The order of 2 forms of AlClH⁻, by two-sided energy bounds

A. HAlCl⁻ lies in the yz plane, with z pointing from Al to Cl and H on the +y side. It has Al–H = 1.71 Å, Al–Cl = 2.31 Å and ∠HAlCl = 96°. Its state is the lowest ¹A′ in Cs, from 9a′² 10a′² 11a′² 3a″² 12a′² 13a′².
B. HAlCl⁻ lies in the yz plane, with z pointing from Al to Cl and H on the +y side. It has Al–H = 1.63 Å, Al–Cl = 2.26 Å and ∠HAlCl = 116°. Its state is the lowest ³A″ in Cs, from 9a′² 10a′² 11a′² 3a″² 12a′² 13a′¹ 4a″¹.

At each geometry Ĥ is the Coulomb Hamiltonian of 12 electrons (20 more are frozen) in 9 orbitals: the highest occupied orbitals of restricted Hartree–Fock in aug-cc-pVDZ, and the virtual combinations that complete the STO-3G space by largest overlap. Its rounded integrals define a finite-basis problem, not the continuum one. Bound the energy differences, in mEh, from k Lanczos steps on each Hartree–Fock (HF) determinant. Bounds are rounded outwards. Widths are taken from the printed bounds; other table entries, intermediate steps and diagnostics use unrounded values.

As exceptions, Ritz differences, bounds on differences and percentages based on them come from bounds that are already rounded. The percentage after “at least” is rounded down.

Count each spectrum from its own HF energy (−702.066 Eh for A), so that the first Lanczos element is a₁ = 0. Later diagonal elements are a_k, and off-diagonal ones b_k. β is the second level rounded down, proved by an untimed Cholesky factorization of the whole matrix with its lowest state lifted. Percentages are the largest uncertified weights of excitations.
form | HF energy | states | second level | β | largest part of b₁² | b₁ | a₂ | b₂
A | 0 | 1316 | 91% 13a′ → 14a′ | 333 | 7.9% 10a′² → 14a′² | 154.77 | 1173.34 | 462.02
B | 18.60867 | 1722 | 61% 12a′ → 13a′ | 217 | 14% 10a′² → 14a′² | 136.33 | 1277.69 | 432.18

The lowest Ritz value U is an upper bound, and Temple's U − σ²/(β − U) a lower one. Lehmann's, the best from the same moments, is the lowest level after adding the diagonal element that makes β an eigenvalue. Take k = 2. For A, U = 1173.34/2 − √(1173.34²/4 + 154.77²) ≈ −20.07, with the residual σ = 462.02×20.07/√(154.77² + 20.07²) = 59.42, so Temple gives −20.07 − 59.42²/353.07 ≈ −30.1. Lehmann's extra element is 333 + 462.02²/(1173.34 − 333 + 154.77²/333) = 567.0, which gives −28.5. For B, U = 1277.69/2 − √(1277.69²/4 + 136.33²) ≈ −14.38, with the residual σ = 432.18×14.38/√(136.33² + 14.38²) = 45.33, so Temple gives −14.38 − 45.33²/231.38 ≈ −23.3. Lehmann's extra element is 217 + 432.18²/(1277.69 − 217 + 136.33²/217) = 379.9, which gives −22.3.

To enclose the difference between B and A (uncertified, 25.70), start from that of the HF energies, add a bound on the first one's correlation energy, and subtract the opposite bound on the second's. The correlation energies shown use Lehmann's bound:
k | ms | correlation, A | correlation, B | Ritz difference (no bound) | Temple | Lehmann | width/difference
1 | 6 | [−72.0, 0] | [−85.7, 0] | 18.6 | [−67.1, 90.7] | [−67.1, 90.7] | 6.1
2 | 11 | [−28.5, −20.0] | [−22.3, −14.3] | 24.3 | [15.3, 34.5] | [16.3, 32.9] | 0.65
3 | 16 | [−24.2, −22.1] | [−17.0, −15.4] | 25.31 | [23.3, 28.5] | [23.7, 27.5] | 0.15
4 | 22 | [−23.46, −22.71] | [−16.28, −15.73] | 25.59 | [24.62, 27.11] | [25.03, 26.34] | 0.051
6 | 35 | [−23.07, −22.96] | [−15.966, −15.868] | 25.70 | [25.480, 25.901] | [25.602, 25.811] | 0.0081
8 | 46 | [−23.021, −22.998] | [−15.929, −15.903] | 25.70 | [25.628, 25.761] | [25.677, 25.727] | 0.0019

Against the uncertified −23.008 and −15.919, the printed upper bounds at k = 4 are off by 0.298 and 0.189, which cancel to 0.109 in their difference. In the enclosure they add, along with Lehmann's 0.452 and 0.361, to 1.3 before its own rounding. The first row to prove that B lies above A is k = 2. Correlation within this space raises the difference by at least 37%.

form | largest weights (uncertified) | correlation, k = 8 | above A | kJ/mol | CCSD(T), kJ/mol
A | 98% RHF | [−23.021, −22.998] | 0 | 0 | 0
B | 98% ROHF | [−15.929, −15.903] | [25.677, 25.727] | [67.41, 67.55] | 108

No other symmetry of the same spin in this space falls below these bounds. The last column, uncertified, correlates the valence electrons in all of aug-cc-pVDZ. It puts B 60% above the middle of its interval, an effect of the small space that the bounds do not cover.